A two-dimensional electron and a repulsive charge in a magnetic field, with a flux line: moment bounds

In effective atomic units H = ½(p + A)² + 1/r in the continuum plane, with A_φ = r + 0.25/r and no spin. Enclose E, the lowest level that goes as e^(imφ) with m = −3 and vanishes at the origin.

Bounds are rounded outwards (lower ones down, upper ones up). Gaps and percentages come from the printed numbers.

The radial potential is 3.78125/r² + 1/r − 2.75 + ½r². Without the charge, the lowest radial function is g = r^(11/4) exp(−½r²), at 1. Write E = 1 − b. Then b < 0, and g as a trial gives b ≥ −0.577 > −1.

The true radial function ψ is positive, so μⱼ = ∫rʲgψ dr are moments of a positive measure. Testing the equation against rʲg gives (b + j)μⱼ₊₁ = −μⱼ + ½j(j + 11/2)μⱼ₋₁. From μ₀ = 1,
  μ₁ = −1/b
  μ₂ = (−μ₁ + (13/4)μ₀)/(b + 1) = (4 + 13b)/[4b(1 + b)]
  μ₃ = (−μ₂ + (15/2)μ₁)/(b + 2) = (−34 − 43b)/[4b(1 + b)(2 + b)]
  μ₄ = (−μ₃ + (51/4)μ₂)/(b + 3) = (544 + 1702b + 663b²)/[16b(1 + b)(2 + b)(3 + b)]
  μ₅ = (−μ₄ + 19μ₃)/(b + 4) = (−8296 − 14090b − 3931b²)/[16b(1 + b)(2 + b)(3 + b)(4 + b)]
  μ₆ = (−μ₅ + (105/4)μ₄)/(b + 5) = (261664 + 828320b + 472894b² + 69615b³)/[64b(1 + b)(2 + b)(3 + b)(4 + b)(5 + b)]

So every Hankel determinant of the moments is positive. Each is cleared of positive factors here, and solved within the interval left so far.
  μ₀μ₂ − μ₁²: −4 + 13b² > 0, so b ≤ −0.55470.
  μ₁μ₃ − μ₂²: 104 + 84b − 270b² − 169b³ > 0, so b ≥ −0.56866.
  3×3, from μ₀ to μ₄: −704 + 544b + 7360b² + 3192b³ − 14264b⁴ − 13826b⁵ − 3211b⁶ > 0, so b ≤ −0.56378.
  3×3, from μ₁ to μ₅: 350336 + 1329280b + 1127776b² − 2193808b³ − 5570200b⁴ − 4488068b⁵ − 1514016b⁶ − 181337b⁷ > 0, so b ≥ −0.56408.
  4×4, from μ₀ to μ₆: 139055104 + 1005293568b + 1678885888b² − 2946432000b³ − 11864352256b⁴ − 9260607744b⁵ + 9601149248b⁶ + 23836810304b⁷ + 20228103008b⁸ + 9241221648b⁹ + 2401737204b¹⁰ + 333455772b¹¹ + 19160037b¹² > 0, so b ≤ −0.56396.

To illustrate, take b a little off the final result. At b = −0.57, μ₁ to μ₃ are 1.75439, 3.47817 and 6.76904, and the matrix from μ₁ has pivots 1.75 and −0.13. At b = −0.56, μ₁ to μ₄ are 1.78571, 3.32792, 6.98954 and 14.5252, and the matrix from μ₀ has pivots 1.00, 0.139 and −4.4. So both are excluded.

Exact root isolation continues this, with abs(b) taken at the last upper bound:
last moment | degree in b | b ≥ | b ≤ | gap/abs(b) | seconds
μ₂ | 2 | −0.577 | −0.554 | 0.041 | <0.001
μ₃ | 3 | −0.569 | −0.554 | 0.027 | 0.001
μ₄ | 6 | −0.5687 | −0.5637 | 0.0089 | 0.003
μ₅ | 7 | −0.56408 | −0.56378 | 5.3e-4 | 0.003
μ₆ | 12 | −0.56408 | −0.56396 | 2.1e-4 | 0.006
μ₇ | 14 | −0.5639696 | −0.5639603 | 1.6e-5 | 0.007
μ₈ | 20 | −0.5639696 | −0.5639658 | 6.7e-6 | 0.01
μ₉ | 22 | −0.56396627 | −0.56396588 | 6.9e-7 | 0.02
So 1.56396588 ≤ E ≤ 1.56396627. First-order theory gives b ≈ −Γ(13/4)/Γ(15/4) ≈ −0.5764, which overstates the repulsion by 2.2%.